A Delsarte–Yudin test of 4 mutually unbiased bases in dimension 3 as a ground state of 1/(r² + 2) on ℂP²

N = 12 pure states of a system with 3 levels act as classical particles. Unit vectors x and y have the distance r = √(1 − |⟨x,y⟩|²). The energy E sums 1/(r² + 2) over all 66 pairs, and E₀ is its minimum. The candidate is all 4 mutually unbiased bases that are known to exist here.

Bounds are rounded outwards (lower ones down, upper ones up).

A vector is orthogonal to the 2 others of its basis, and has squared overlap 1/3 with the 9 in other bases.

With t = |⟨x,y⟩|², a pair has f(t) = 1/(3 − t). The zonal polynomials of ℂP² are P₁ = (3t − 1)/2, P₂ = (10t² − 8t + 1)/3, P₃ = (35t³ − 45t² + 15t − 1)/4, … Decimals are calculated from unrounded values, and then rounded.
t | partners n | f | P₁ | P₂ | P₃
0 | 2 | 1/3 | −1/2 | 1/3 | −1/4
1/3 | 9 | 3/8 | 0 | −5/27 | 2/27
So E/N = ½ Σ n f = 97/48. The candidate's structure factors S_k = 1 + Σ n P_k are S₁ = 0, S₂ = 0, S₃ = 7/6, so it's a 2-design. Any configuration's S_k are sums of squares, and for h = Σ c_k P_k,
2E/N = 12c₀ − h(1) + Σ n (f − h) + Σ_(k≥1) c_k S_k.
A bound needs h ≤ f and c₁, c₂, … ≥ 0.

Equality needs h to touch f at each of the candidate's values of t, tangentially except at 0. That takes degree 2, which the design's strength covers. The divided differences of f at 0, 1/3, 1/3 are
order 0: 1/3, 3/8, 3/8
order 1: 1/8, 9/64
order 2: 3/64
Newton's products expand as
t = 1/3 + (2/3) P₁
t(t − 1/3) = 1/18 + (14/45) P₁ + (3/10) P₂
So h = 145/384 + (47/480) P₁ + (9/640) P₂. The slack f − h = (3/64)t(t − 1/3)²/(3 − t) is nonnegative on [0, 1).

Hence E₀/N ≥ (12c₀ − h(1))/2 = (12 × 145/384 − 47/96)/2. Both slack sums vanish exactly on the candidate, so it is a ground state, and 2.0208333 ≤ E₀/N ≤ 2.0208334. Newton's products have no negative coefficient on P₁, P₂, …, so the proof works for every f with nonnegative derivatives: the candidate is universally optimal in Cohn and Kumar's sense.

Lower degrees give 2.0166 (degree 1, contacts at 0.273).